Metropolis dynamics of a binary source with two bits of memory

A doubly infinite stationary sequence of bits continues with a 1 after 00, 01, 10 and 11 with probabilities 1/4, 1/2, 2/3 and 1/4. Each site flips at the rate min(1, new probability/old probability). Bound the generator's gap Δ in equilibrium.

All bounds are rounded outwards (lower ones down, upper ones up), and the certificate's g − Σa is rounded down. The percentage width comes from the printed bounds.

Minus the generator is H = Σhᵢ, where hᵢ flips site i (the dot), and is a projector times the sum g of its two rates:
context | 0 → 1 | 1 → 0 | g
00·00 | 8/81 | 1 | 89/81
00·01 10·00 | 16/27 | 1 | 43/27
00·10 01·00 | 1 | 1 | 2
00·11 11·00 | 1/3 | 1 | 4/3
01·01 10·10 | 1 | 1/6 | 7/6
01·10 | 9/16 | 1 | 25/16
01·11 11·10 | 3/16 | 1 | 19/16
10·01 | 1 | 9/32 | 41/32
10·11 11·01 | 1 | 1/2 | 3/2
11·11 | 1/16 | 1 | 17/16

Path coupling gives Δ ≥ κ if a one-site difference between two copies always heals faster, by κ, than it spreads. It spreads to a neighbour at the difference of that neighbour's two flip rates. The worst contexts, one for each net rate:
context | healing rate | spreading rates at offsets −2,−1,1,2 | net
0110·1011 | 7/6 | 5/6, 15/16, 5/6, 1/8 | −25/16
0101·0101 | 7/6 | 3/8, 5/6, 13/16, 23/32 | −151/96
0000·0001 | 89/81 | 40/81, 73/81, 73/81, 11/27 | −130/81
0000·0000 | 89/81 | 40/81, 73/81, 73/81, 40/81 | −137/81
0101·0110 | 7/6 | 3/8, 5/6, 15/16, 5/6 | −29/16
So it fails.

On 2 free sites (in parentheses) between fixed ones, the slowest blocks of H are
00(00,01,10,11)00: [[16,−8,−8,0], [−81,162,0,−81], [−81,0,162,−81], [0,−81,−81,162]]/81, characteristic polynomial x(x − 2)(81x² − 340x + 210), eigenvalues 0, 0.753, 2, 3.44
01(00,01,10,11)10: [[96,−48,−48,0], [−8,17,0,−9], [−8,0,17,−9], [0,−48,−48,96]]/48, eigenvalues 0, 17/48, 2, 113/48
01(00,01,10,11)11 (and 1 more with this spectrum): [[96,−48,−48,0], [−24,33,0,−9], [−8,0,11,−3], [0,−48,−48,96]]/48, characteristic polynomial x(x − 2)(768x² − 2240x + 825), eigenvalues 0, (70 − 5√97)/48, 2, (70 + 5√97)/48
10(00,01,10,11)01: [[64,−32,−32,0], [−54,108,0,−54], [−54,0,108,−54], [0,−9,−9,18]]/54, characteristic polynomial x(x − 2)(81x² − 285x + 155), eigenvalues 0, (95 − √3445)/54, 2, (95 + √3445)/54
11(00,01,10,11)11: [[32,−16,−16,0], [−8,9,0,−1], [−8,0,9,−1], [0,−16,−16,32]]/16, eigenvalues 0, 9/16, 2, 41/16

On 3 free sites, the slowest blocks of H are
01(000,001,010,011,100,101,110,111)01 (and 1 more with this spectrum): [[1888,−512,−512,0,−864,0,0,0], [−864,2592,0,−864,0,−864,0,0], [−864,0,2214,−864,0,0,−486,0], [0,−144,−144,450,0,0,0,−162], [−864,0,0,0,2016,−864,−288,0], [0,−144,0,0,−243,549,0,−162], [0,0,−864,0,−864,0,2592,−864], [0,0,0,−864,0,−864,−432,2160]]/864, eigenvalues 0, 0.453, 1.04, 1.98, 2.57, …
01(000,001,010,011,100,101,110,111)10: [[288,−96,−96,0,−96,0,0,0], [−96,288,0,−96,0,−96,0,0], [−27,0,135,−54,0,0,−54,0], [0,−48,−96,162,0,0,0,−18], [−96,0,0,0,288,−96,−96,0], [0,−16,0,0,−16,38,0,−6], [0,0,−96,0,−48,0,162,−18], [0,0,0,−96,0,−96,−96,288]]/96, eigenvalues 0, 0.402, (75 − √953)/32, 1.91, 2.23, …

A short certificate, checked exactly, is M = 0.5{h₁,h₂} + 0.5{h₂,h₃} + {h₁,h₃} + ΣᵢΣ_P aᵢ(P) g(P) Pᵢ ≥ 0, where h = Σg(P) P, with one projector P for each context:
context | g | a₁, a₂, a₃ | g − Σa
00·00 | 89/81 | 0.2, 0.4, 0.32 | 0.178
00·01 | 43/27 | 0.55, 0.2, 0.67 | 0.172
00·10 | 2 | 0.7, 0.55, 0.58 | 0.17
00·11 | 4/3 | 0.3, 0.1, 0.76 | 0.173
01·00 | 2 | 0.6, 0.55, 0.68 | 0.17
01·01 | 7/6 | 0.39, 0.65, −0.05 | 0.176
01·10 | 25/16 | 0.8, −0.29, 0.88 | 0.1725
01·11 | 19/16 | 0.45, 0.5, 0.06 | 0.1775
10·00 | 43/27 | 0.7, 0.2, 0.52 | 0.172
10·01 | 41/32 | 0.6, 0, 0.51 | 0.17125
10·10 | 7/6 | −0.05, 0.65, 0.39 | 0.176
10·11 | 3/2 | −0.25, 0.95, 0.63 | 0.17
11·00 | 4/3 | 0.8, 0.1, 0.26 | 0.173
11·01 | 3/2 | 0.6, 0.95, −0.22 | 0.17
11·10 | 19/16 | 0.1, 0.5, 0.41 | 0.1775
11·11 | 17/16 | 0, 0.9, −0.01 | 0.1725
The anticommutators have total weight 1 at each distance up to 2, as in H², and farther terms commute and have products ≥ 0. So the translates of M add up to at most H² − 0.17H, and Δ ≥ 0.17.

The transfer matrix on 00, 01, 10, 11 is [[9,3,0,0], [0,0,6,6], [4,8,0,0], [0,0,9,3]]/12. From (x − 1)(48x³ − 7x − 5) = 0 its top eigenvalue is 1, with left vector (4, 3, 3, 2) and right (1, 1, 1, 1). So P(000) = 1/4, P(001) = 1/12, P(010) = 1/8, P(011) = 1/8, P(100) = 1/12, P(101) = 1/6, P(110) = 1/8, P(111) = 1/24.

Upper bounds. A test function Σₓe^(ikx)uₓ gives Δ ≤ f/S, its Dirichlet form over its variance, per site. Below, [w] is 1 where the string w occurs and 0 elsewhere. For u = [00] at k = 0, f sums probability × rate × |change|² over one direction of each move that contributes: 00(1→0)0 1/24 × 1 × 4; 00(1→0)1 1/24 × 1 × 1; 10(1→0)00 1/36 × 1 × 4; 10(1→0)01 1/18 × 9/32 × 4; 10(1→0)10 1/16 × 1/6 × 1; 10(1→0)11 1/48 × 1/2 × 1; 1(1→0)00 1/24 × 1 × 1; 01(1→0)01 1/16 × 1/6 × 1; 11(1→0)01 1/48 × 1/2 × 1. S is the Fourier sum of the covariances at all distances. The best few distinct bounds from each length of string, with k the best multiple of π/2 or π/3 for each u:
u | mean | covariance at distance 0, 1, … | k | S | f | Δ ≤
[0] | 7/12 | 35/144, −1/144, 5/144 | 0 | 997/2592 | 145/576 | 0.655
[00] | 1/3 | 2/9, 5/36, 11/144 | 0 | 139/162 | 67/144 | 0.543
[11] | 1/6 | 5/36, 1/72, −5/288 | 2π/3 | 787/4398 | 1/6 | 733/787
[000] | 1/4 | 3/16, 1/8, 5/64 | 0 | 229/288 | 257/576 | 257/458
[101] | 1/6 | 5/36, −1/36, 1/36 | π | 5/23 | 29/144 | 667/720
[0000] | 3/16 | 39/256, 27/256, 9/128, 45/1024 | 0 | 361/512 | 241/576 | 0.594
Optimizing u on 3, 4, 5, 7, 9 sites (4, 8, 16, 64, 256 parameters, 0.5 s) gives Δ ≤ 0.530, 0.516, 0.510, 0.506, 0.505 at k = 0.

Lower bounds. Let εₘ be the least nonzero level of m consecutive terms with the worst fixed boundary. Terms more than 2 apart commute, so their products are ≥ 0, and ‖h‖ ≤ 2. Squaring the block and adding its translates, as Knabe did, then gives Δ ≥ (mεₘ − 2² × 2)/(m − 2), which no length below makes positive. More flexibly, a semidefinite program makes Σᵢⱼhᵢhⱼ/(m − |i − j|) − γΣhᵢ/m + Y⊗1 − 1⊗Y ≥ 0 on the block, where Y acts on the excited states of m − 1 terms, within each class of strings that they connect. Over all translates Y cancels and only distant products are missing, so H² ≥ γH and Δ ≥ γ.
m | largest matrix | εₘ ≥ | that boundary | unknowns in Y | γ | seconds
3 | 8 | 0.4019 | 01…10 | 96 | 0.387 | 0.08
4 | 16 | 0.4600 | 01…01 | 448 | 0.444 | 0.2
5 | 32 | 0.4407 | 01…10 | 1920 | 0.474 | 2
6 | 64 | 0.4530 | 01…10 | 7936 | 0.490 | 83
7 | 128 | 0.4829 | 01…10 | – | not run | 0.2
8 | 256 | 0.4899 | 01…10 | – | not run | 0.8

What mattered at m = 5. Each version of that inequality is limited by a worst block state (uncertified), whose products at distance 0, 1, … add up to about the best γ, in units of its energy. With Y = 0 it has 16, 21, 26, 21, 16% of its energy on successive terms (averaged over degenerate states), whereas Y forces equal shares.
version | % of its energy in the leading contexts | products by distance | γ
Y = 0 | 01·01: 19, 10·10: 19, 10·11: 8, 11·01: 8, the rest: 46 | 1.336, −0.796, −0.373, 0.013, 0.004 | 0.182
no products beyond distance 2 | 00·00: 51, 00·01: 11, 10·00: 11, 00·10: 7, the rest: 20 | 1.353, −0.442, −0.509 | 0.402
full | 00·00: 38, 00·01: 16, 10·00: 16, 00·10: 8, the rest: 22 | 1.428, −0.360, −0.634, 0.026, 0.015 | 0.474

So 0.490 ≤ Δ ≤ 0.505, a width of 3.0% of the upper bound.